Bounds on B₃¹³⁺ (line, R = 0.4 bohr) carried over from other molecules

Two electrons move in the continuum around fixed nuclei: B(1), B(2) and B(3) lie on a line in that order, with spacing R, where R = 0.4. In atomic units Ĥ = h₁ + h₂ + 1/r₁₂, with h = −∇²/2 − 5/r_B(1) − 5/r_B(2) − 5/r_B(3). Energies omit the nuclear repulsion, 2·25/0.4 + 25/0.8 = 156.25. The point group is D∞h, of whose rotations about the z axis only multiples of 45° are used to sort the states. How well do certified results for other charges and sizes bound the energy E of its lowest singlet and triplet, with no new integral?

Bounds are rounded outwards (lower ones down, upper ones up), with L/κ and its weighted sum rounded down. Percentages come from the printed numbers.

Let another molecule have the certified lower bound L, and fit on some of these centres when enlarged κ times. Scaling gives κT − ΣZ/r + 1/r₁₂ ≥ L/κ with its charges Z, where T is the kinetic energy. Averaging over equivalent placings shares those charges out. From a library of solved molecules of comparable charge and size, a linear program picks some, with weights w that use no more repulsion than Ĥ has (Σw ≤ 1), and leave a share t = 1 − Σwκ ≥ 0 of T. If charges totalling z are still missing, they and tT are bounded like a hydrogenic atom, which costs z²/t for singlets and 5z²/(8t) for triplets. Then E is at least Σ wL/κ less that cost. Each row names a molecule, its charges and the centres that it is put on, and κ is the first two centres' distance here over that in the molecule (rounded up if irrational).

singlets of diatomics | L | κ | Z at B(1) | Z at B(2) | L/κ | w
N₂¹²⁺ (7, 7) on B(1), B(3) | −65.942 | 0.8/0.8 = 1 | 7 | 0 | −65.942 | 0.28125
ON¹³⁺ (8, 7) on B(2), B(1) | −99.721 | 0.4/0.4 = 1 | 3.5 | 8 | −99.721 | 0.625
F₂¹⁶⁺ (9, 9) on B(1), B(3) | −102.462 | 0.8/0.8 = 1 | 9 | 0 | −102.462 | 0.09375
weighted sum |  | 1 | 5 | 5 | −90.4777 | 1

No charge is missing, so E ≥ −90.4777.

singlets of up to three centres | L | κ | Z at B(1) | Z at B(2) | L/κ | w
Li₃⁷⁺ (3, 3, 3) on B(1), B(2), B(3) | −22.936 | 0.4/0.8 = 0.5 | 3 | 3 | −45.872 | 1/3
C₃¹⁶⁺ (6, 6, 6) on B(1), B(2), B(3) | −112.739 | 0.4/0.3 = 4/3 | 6 | 6 | −84.555 | 0.5625
C₃¹⁶⁺ (6, 6, 6) on B(1), B(2), B(3) | −83.017 | 0.4/0.5 = 0.8 | 6 | 6 | −103.772 | 5/48
weighted sum |  | 1 | 5 | 5 | −73.6625 | 1

No charge is missing, so E ≥ −73.6625. From above, the library's best singlet trial function for this shape, that of C₃¹⁶⁺ (6, 6, 6) on B(1), B(2), B(3), with κ = 4/3, has T ≤ 46.545, 1/r₁₂ ≤ 3.913 and Σ1/r ≥ 7.475 at B(1)/B(3) and 12.249 at B(2), so E ≤ 46.545/(4/3)² + (3.913 − 10·7.475 − 5·12.249)/(4/3) ≤ −72.879.

triplets of diatomics | L | κ | Z at B(1) | Z at B(2) | L/κ | w
NC¹¹⁺ (7, 6) on B(1), B(3) | −54.574 | 0.8/1 = 0.8 | 6.5 | 0 | −68.218 | 0.225
ON¹³⁺ (8, 7) on B(2), B(1) | −88.512 | 0.4/0.4 = 1 | 3.5 | 8 | −88.512 | 0.625
F₂¹⁶⁺ (9, 9) on B(1), B(3) | −109.465 | 0.8/0.6 = 4/3 | 9 | 0 | −82.099 | 0.135
F₂¹⁶⁺ (9, 9) on B(1), B(3) | −102.357 | 0.8/0.8 = 1 | 9 | 0 | −102.357 | 0.015
weighted sum |  | 1 | 5 | 5 | −83.2878 | 1

No charge is missing, so E ≥ −83.2878.

triplets of up to three centres | L | κ | Z at B(1) | Z at B(2) | L/κ | w
Li₃⁷⁺ (3, 3, 3) on B(1), B(2), B(3) | −21.216 | 0.4/0.8 = 0.5 | 3 | 3 | −42.432 | 1/3
C₃¹⁶⁺ (6, 6, 6) on B(1), B(2), B(3) | −99.729 | 0.4/0.3 = 4/3 | 6 | 6 | −74.797 | 0.5625
C₃¹⁶⁺ (6, 6, 6) on B(1), B(2), B(3) | −77.445 | 0.4/0.5 = 0.8 | 6 | 6 | −96.807 | 5/48
weighted sum |  | 1 | 5 | 5 | −66.3014 | 1

No charge is missing, so E ≥ −66.3014. From above, the library's best triplet trial function for this shape, that of C₃¹⁶⁺ (6, 6, 6) on B(1), B(2), B(3), with κ = 4/3, has T ≤ 53.721, 1/r₁₂ ≤ 2.333 and Σ1/r ≥ 8.251 at B(1)/B(3) and 9.460 at B(2), so E ≤ 53.721/(4/3)² + (2.333 − 10·8.251 − 5·9.460)/(4/3) ≤ −65.389.

Solving this system directly shows the losses. In brackets is each bound's distance from the direct upper bound, relative to the ionization energy (the ion's ground energy, from a separate trial function, less this level's upper bound: −38.104 + 73.052 = 34.948 for ¹Σg⁺, −38.104 + 65.604 = 27.500 for ³Σu⁺):

spin | direct enclosure | direct, without electron repulsion | carried lower bounds | carried upper bound
singlet | [−73.0526308, −73.0526054] | −76.214 (9.0%) | −90.4777 (50%), −73.6625 (1.7%) | −72.879 (0.50%)
triplet | [−65.6046668, −65.6046380] | −67.445 (6.7%) | −83.2878 (64%), −66.3014 (2.5%) | −65.389 (0.78%)

The carried bounds alone put the triplet at least 6.5776 above the singlet.